Is there a gap in a chain of 3 species with biased exchange?

Each site of an infinite chain has the states |0⟩, |1⟩, |2⟩, and H = Σhᵢ, where hᵢ acts on 2 consecutive sites as P₁ + P₂ + P₃, with orthogonal projectors on
P₁: |01⟩ − 2|10⟩
P₂: 2|02⟩ − 3|20⟩
P₃: |12⟩ − 3|21⟩
Bound Δ, the infimum of the positive spectrum over all finite defects and domain walls between zero-energy states.

All bounds are rounded outwards (lower ones down, upper ones up). The factor after “at least” comes from the printed bounds, and is rounded down.

The moves conserve the counts N(1) and N(2). Up to period 3, the repeating patterns on which no term acts are 0, 1 and 2.

Upper bounds. H maps a finite defect in such patterns only to other shapes and positions of it, and any positive level among these is at least Δ (z is the Bloch phase per step, tried at ±1). A search of hundreds of defects for low levels gave these examples:
- …111 2 111… only hops, in steps of 1. On it 10H = 10 − 3z − 3z⁻¹. At z = 1 this is 2/5.
- …000 1 000… only hops, in steps of 1. On it 5H = 5 − 2z − 2z⁻¹. At z = 1 this is 1/5.
- …000 2 000… only hops, in steps of 1. On it 13H = 13 − 6z − 6z⁻¹. At z = 1 this is 1/13.

On 3 sites, h₁+h₂ splits the strings on which it acts into connected classes:
001 010 100 (and 1 more with this spectrum): [[1,−2,0], [−2,5,−2], [0,−2,4]]/5, eigenvalues 0, 3/5, 7/5
002 020 200 (and 1 more with this spectrum): [[4,−6,0], [−6,13,−6], [0,−6,9]]/13, eigenvalues 0, 7/13, 19/13
012 021 102 120 201 210: [[39,−39,−52,0,0,0], [−39,157,0,0,−60,0], [−52,0,144,−60,0,0], [0,0,−60,103,0,−39], [0,−60,0,0,116,−52], [0,0,0,−39,−52,221]]/130, characteristic polynomial x(x − 2)(650x² − 1300x + 497)², eigenvalues 0, 0.515 (×2), 1.49 (×2), 2
112 121 211 (and 1 more with this spectrum): [[1,−3,0], [−3,10,−3], [0,−3,9]]/10, eigenvalues 0, 7/10, 13/10

Lower bounds. Let εₘ be the least nonzero level of m consecutive terms with open ends. Terms more than 1 apart commute, so their products are ≥ 0, and ‖h‖ ≤ 1. Squaring the block and adding its translates, as Knabe did, then gives Δ ≥ (mεₘ − 1)/(m − 1). Gosset and Mozgunov's weights j(m + 1 − j) on the terms give (28/27)(ε₆ − 3/28) at m = 6. A semidefinite program also finds a γ for which H² − γH splits into positive m-term pieces and positive distant products, so Δ ≥ γ.
m | largest matrix | εₘ ≥ | in the class of | Knabe | Gosset–Mozgunov | unknowns in the program | γ | seconds
2 | 6 | 0.5148 | 012 | 0.0296 | 0.0296 | 3 | 0.0769230 | 0.02
3 | 12 | 0.3271 | 0012 | none | 0.0376 | – | not run | <0.01
4 | 30 | 0.2382 | 00012 | none | 0.0454 | – | not run | 0.01
5 | 90 | 0.1896 | 000012 | none | 0.0511 | – | not run | 0.04
6 | 210 | 0.1602 | 0000012 | none | 0.0550 | – | not run | 0.1

A short certificate, checked exactly, is M = {h₁,h₂} + ΣᵢΣ_P aᵢ(P) Pᵢ ≥ 0, where h = ΣP:
projector | a₁, a₂ | 1 − Σa
P₁ | 2/3, 10/39 | 1/13
P₂ | 6/13, 6/13 | 1/13
P₃ | 1/3, 23/39 | 1/13
The anticommutators have total weight 1 at distance 1, as in H², and farther terms commute and have products ≥ 0. So the translates of M add up to at most H² − (1/13)H, and Δ ≥ 1/13. On each class of connected states on which a term acts, M is
001 010 100 (and 1 more with this spectrum): [[50,−178,156], [−178,642,−572], [156,−572,520]]/975, characteristic polynomial x(24375x² − 30300x + 224), eigenvalues 0, 0.00744, 1.24
002 020 200 (and 1 more with this spectrum): [[24,−60,36], [−60,150,−90], [36,−90,54]]/169, eigenvalues 0 (×2), 228/169
012 021 102 120 201 210: eigenvalues 0, 0.00436, 0.0248, 1.45, 1.53, …
112 121 211 (and 1 more with this spectrum): [[230,−807,351], [−807,2902,−1443], [351,−1443,1170]]/3900, eigenvalues 0, 0.0963, 1.01

The certificate meets the last defect's level, so Δ = 1/13 exactly. The level ε₆ exceeds Δ by a factor of at least 2.0.